Stability against breakup of an exciton on a neutral donor with hole mass 1 and electron mass 1 in a plane

Four point charges move in a continuous plane, with H = Σ pᵢ²/2mᵢ + Σᵢ<ⱼ qᵢqⱼ/rᵢⱼ and ħ = 1. Particles 1 to 4 have charges +1, +1, −1, −1 and masses ∞, 1, 1, 1. E is the bottom of the spectrum, with identical particles symmetric in space. Labels such as 13 name groups of particles. Is there a bound state, and by how much?

All bounds are rounded outwards (lower ones down, upper ones up), with T and the required −V rounded up. Percentages come from the printed numbers and, except the first trial function's, are rounded down.

By the HVZ theorem the continuum starts at the lowest breakup into two fragments. A trial energy proves binding only against lower bounds on those. A fragment with no attraction counts as 0, and a pair with attraction −g/r and ν = 1/mᵢ + 1/mⱼ has −2g²/ν. Triples are bounded below by a verified local energy (Barta) or by their pairs. Upper bounds come from Gaussians or from their own breakups. Rounded outwards:
13, 14: g = 1, ν = 1, energy −2
23, 24: g = 1, ν = 2, energy −1
123, 124: [−2.0113, −2.0045], at least 0.22% below its pair 13
134: [−2.2576, −2.2402], at least 12% below its pair 13
234: [−1.1297, −1.1215], at least 12% below its pair 23

The breakups, up to symmetry, are:
fragments | their charges | energy
13 + 24 | 0, 0 | −3
134 + 2 | −1, +1 | [−2.2576, −2.2402]
123 + 4 | +1, −1 | [−2.0113, −2.0045]
234 + 1 | −1, +1 | [−1.1297, −1.1215]
12 + 34 | +2, −2 | 0
The lowest is 13 + 24.

A first trial function is exp(−Σ aᵢⱼrᵢⱼ²), with a₁₃ = a₁₄ = 0.70, a₂₃ = a₂₄ = 0.16 and the rest zero. Its kinetic energy is Σaν ≈ (2 × 0.70 × 1 + 2 × 0.16 × 2) ≈ 2.04. Each ⟨1/r⟩ is √(2π/Ω), where Ω is the pair's resistance in a network of conductances aᵢⱼ: Ω₁₂ = 3.839, Ω₁₃ = Ω₁₄ = 1.296, Ω₂₃ = Ω₂₄ = 3.706, Ω₃₄ = 2.326. The potential energy is 1.279 − 2 × 2.202 − 2 × 1.302 + 1.644 ≈ −4.09. The total, about −2.05, is 32% short of −3.0000.

Sums of such Gaussians, symmetrized and with every aᵢⱼ locally optimized as a random search adds terms, under a growing cap on their widths, give in ball arithmetic the upper bounds U. Margins are relative, and rounded down.
Gaussians | U | margin below −3.0000 | seconds
1 | −2.50 | −16.7% | 0.02
3 | −3.03 | 1.00% | 0.07
8 | −3.26 | 8.66% | 0.2
20 | −3.3318 | 11.0% | 0.9
60 | −3.3464 | 11.5% | 2.7
200 | −3.3476 | 11.5% | 11

U first passes −3.0000 with three Gaussians. The system is bound, by at least 0.347. A separate splitting of H into triples gives E ≥ −3.946, so the binding energy is at most 0.946.

In the last trial state (⟨1/r⟩ is rounded so as to raise the energy, and ⟨r⟩ is uncertified):
pairs | qᵢqⱼ | ⟨1/r⟩ | ⟨r⟩ | ⟨r⟩ of the pair alone
12 | +1 | 1.2871 | 1.16 | –
13, 14 | −1 | 2.9888 | 0.739 | 0.500
23, 24 | −1 | 1.7019 | 1.11 | 1.00
34 | +1 | 1.3993 | 1.14 | –
Its potential energy is thus V ≤ −6.6950, and its kinetic energy is found to be T ≤ 0.60578/m₂ + 1.3710/m₃ + 1.3710/m₄. For other masses the same state, best dilated, gives E ≤ −V²/(4T). That proves binding if it's below each breakup whose fragments don't have opposite charges, since a 1/r tail binds any that do. For example:
change | T | E ≤ | those breakups ≥ | verdict
m₂ × 0.5 | 3.9536 | −2.834 | −2.667 (13 + 24) | bound
m₂ × 0.9 | 3.4151 | −3.281 | −2.948 (13 + 24) | bound
m₂ × 1.1 | 3.2928 | −3.403 | −3.048 (13 + 24) | bound
m₂ × 2 | 3.0449 | −3.680 | −3.334 (13 + 24) | bound
m₃ × 0.5 | 4.7188 | −2.374 | −2.667 (14 + 23) | undecided
m₃ × 0.9 | 3.5002 | −3.201 | −2.948 (14 + 23) | bound
m₃ × 1.1 | 3.2232 | −3.476 | −3.200 (13 + 24) | bound
m₃ × 2 | 2.6623 | −4.209 | −5.000 (13 + 24) | undecided
m₃ and m₄ × 0.5 | 6.0898 | −1.840 | −1.667 (13 + 24) | bound
m₃ and m₄ × 0.9 | 3.6525 | −3.067 | −2.748 (13 + 24) | bound
m₃ and m₄ × 1.1 | 3.0986 | −3.616 | −3.248 (13 + 24) | bound
m₃ and m₄ × 2 | 1.9768 | −5.668 | −5.334 (13 + 24) | bound
At the original masses it's enough that −V ≥ 6.3383 > √(4 × 3.3478 × 3.0000). The repulsions add up to at most 2.687 and can only raise thresholds, so they could all be 13% stronger.